An exciton moving across a magnetic field

An electron and a hole with mass ratio m_h/m_e = 3 have pseudomomentum K = 1 across a field B = 0.5, which puts their guiding centres K/B = 2 apart. In units with reduced mass and Coulomb coupling 1, their relative motion has H = ½(p + A)² + (3/128)(x − 2)² + (3/128)y² − 1/r, with A = (−0.125y, 0.125x, 0). Enclose E, the second level with even parity under z → −z, in the 3D continuum.

Bounds, including intermediate ones, are rounded outwards (lower ones down, upper ones up). Gaps and percentages come from the printed numbers.

Expanded, H = H₀ − 1/r with H₀ = ½p² + 0.03125ρ² − 0.09375x + 0.125L_z + 0.09375, where ρ² = x² + y². Its normal modes have Ω⁴ − (5/32)Ω² + 0.002197 = 0, or Ω = 0.125 and 0.375, and motion along z is free. So its spectrum in the sector starts at E₀ = 0.25.

Giving 0.25p² to the attraction puts its level n = 2 at −0.125/0.5. Then H₀ − 0.25p² has Ω⁴ − 0.09375Ω² + 2.4414e-4 = 0, or Ω = 0.05178 and 0.3018; and a classical minimum of −3/64, so it's at least 0.1299. Together, E ≥ −0.1201.

To prove E ≥ ε, show that H − ε has at most one negative eigenvalue. For a share t of the kinetic energy, write H − ε = [t(p² + λ²)/2 − 1/r] + W. The bracket is diagonal in the Sturmians, which are Coulomb functions with the common exponent λ and ⟨1/r⟩ = 1. Its entries are tλn − 1, with n = radial nodes + ℓ + 1, so only the first few are negative. If W ≥ 0, then W ≥ WP(PWP)⁻¹PW for any projector P (Aronszajn), and with P on a few Sturmians that leaves a finite matrix.

Now P takes all Sturmians with n ≤ N. The upper bound is Rayleigh–Ritz's in the same shells, with its own λ, and both are checked in interval arithmetic.
N | functions | λ | t | lower | upper | gap/binding | seconds, given λ
2 | 4 | 1.1 | 0.35 | −0.031 | 0.124 | 0.69 | 0.02
3 | 10 | 1.1 | 0.31 | 0.002 | 0.062 | 0.27 | 0.02
5 | 35 | 1.1 | 0.29 | 0.0204 | 0.0319 | 0.051 | 0.02
7 | 84 | 1.1 | 0.284 | 0.0248 | 0.02735 | 0.011 | 0.08
10 | 220 | 1.5 | 0.17 | 0.02628 | 0.026458 | 8.0e-4 | 0.2
14 | 560 | 1.5 | 0.17 | 0.0263924 | 0.0263993 | 3.1e-5 | 1
The binding energy obeys 0.2236007 ≤ E₀ − E ≤ 0.2236076, and relative gaps use its lower end. The earlier lower bound falls short of the best upper one by 66% (shared kinetic energy).

Keeping only the lowest angular momenta, at N = 10 and the same λ, with t searched afresh:
max ℓ | its weight in ψ at N = 14 (uncertified) | lower | upper
0 | 0.1415 | −0.20 | 0.34
1 | 0.6165 | −0.050 | 0.093
2 | 0.1721 | 0.005 | 0.048
3 | 0.0505 | 0.0194 | 0.0338
4 | 0.0130 | 0.0241 | 0.0292

The best Ritz function's moments (uncertified) are ⟨1/r⟩ ≈ 0.399, ⟨x²⟩ ≈ 6.00, ⟨y²⟩ ≈ 2.38, ⟨z²⟩ ≈ 4.75, ⟨x⟩ ≈ 1.84 and ⟨L_z⟩ ≈ −1.06.

Other levels, bounded the same way:
sector | level | lower | upper | level − E ≥ | ≤
odd in z | 1 | 0.05950 | 0.05960 | 0.03310 | 0.03321
even in z | 1 | −0.36475 | −0.36474 | −0.39115 | −0.39113

Varying K/B, which leaves E₀ the same:
K/B | binding at least | at most
0.2 | 0.22458 | 0.22459
1.2 | 0.22625 | 0.22627
2 | 0.22360 | 0.22361
2.6 | 0.21682 | 0.21689
So the binding energy isn't monotonic in it.